A renormalized lower bound for the spin-1 XYZ chain with a field along z

Each site n ∈ ℤ has a spin Sₙ of length 1 (ħ = 1), and

H = Σₙ [−SˣₙSˣₙ₊₁ − 0.25 SʸₙSʸₙ₊₁ − 0.4 SᶻₙSᶻₙ₊₁ − 0.5 Sᶻₙ].

Bound the ground-state energy per site, e, by consistent marginals that a matrix-product tensor compresses.

Bounds are rounded outwards (lower ones down, upper ones up). Gaps come from the printed numbers.

Take the matrix-product state with A(+) = [[30, 6], [6, 11]], A(0) = [[−26, 5], [5, −1]] and A(−) = [[12, −5], [−5, 2]]. On the entries 11, 12, 22 of a symmetric M, its transfer map M → ΣAMAᵀ is [[1720, −20, 86], [−10, 466, 51], [86, 102, 126]], with leading eigenvalue 1724.71. Contracting with the fixed point [[0.949, −0.005], [−0.005, 0.051]] (shown rounded) on both sides gives ⟨SˣₙSˣₙ₊₁⟩ = 0.8126, ⟨SʸₙSʸₙ₊₁⟩ = −0.0463, ⟨SᶻₙSᶻₙ₊₁⟩ = 0.2299 and ⟨Sᶻₙ⟩ = 0.4347, so e ≤ −1.1103. Bond dimension χ = 16 gives e ≤ −1.110463. The best product state found has −1.104167, which puts the correlation energy at about 0.006296. Gaps to −1.110463, in brackets below, are fractions of that.

Minimizing the energy over density matrices of a window whose left and right marginals agree gives e ≥ −1.159 on 2 sites (771%), −1.124 on 3 (215%), −1.1148 on 4 (69%) and −1.1121 on 5 (26%), the last in 2 s.

Beyond four sites, keep only ω = (1⊗W⊗1)ρ(1⊗W⊗1)ᵀ, of side 9χ², where W sends the inner spins to the product of their matrices: ++ → [[936, 246], [246, 157]], +0 → [[−750, 144], [−101, 19]], +− → [[330, −138], [17, −8]], 0+ → [[−750, −101], [144, 19]], 00 → [[701, −135], [−135, 26]], 0− → [[−337, 140], [65, −27]], −+ → [[330, 17], [−138, −8]], −0 → [[−337, 65], [140, −27]], −− → [[169, −70], [−70, 29]], and so on. If R and L multiply in one more spin's matrix on the right and on the left, the next length's ω′ ⪰ 0 has tr_right ω′ = (1⊗R)ω(1⊗R)ᵀ and tr_left ω′ = (L⊗1)ω(L⊗1)ᵀ. The state is also averaged over the rotation by π about z, which the four-site ρ must respect. The true state meets all these conditions whatever the tensor, so each entry below is a lower bound on e. A column ends when it stalls, closes the gap or grows costly.

sites | side of ρ | the tensor above | a χ = 3 tensor with energy −1.110462
6 | 729 | −1.11111 (10%), 0.4 s | −1.11110 (10%), 2 s
8 | 6561 | −1.11061 (2.3%), 0.6 s | −1.11058 (1.9%), 5 s
12 | 3¹² | −1.110515 (0.83%), 1 s | −1.110470 (0.11%), 14 s
16 | 3¹⁶ | −1.110511 (0.76%), 2 s | −1.110465 (0.032%), 17 s
24 | 3²⁴ | −1.110511 (0.76%), 3 s | not run

Compression leaves a gap of 0.000002 at best in this table, 819 times smaller than the 0.001637 of five full sites. A random χ = 2 tensor gives −1.11131 (13%) on 12 sites. Altogether −1.110465 ≤ e ≤ −1.110463. The lower bound comes from the table's entry for 16 sites and χ = 3, and the upper from the state with χ = 16, by separate certificates that are not printed.

uncertified mean | optimum on 16 sites, χ = 3 | a trial state of large χ
SˣₙSˣₙ₊₁ | 0.8084 | 0.8084
SʸₙSʸₙ₊₁ | −0.0481 | −0.0480
SᶻₙSᶻₙ₊₁ | 0.2355 | 0.2355
Sᶻₙ | 0.4398 | 0.4398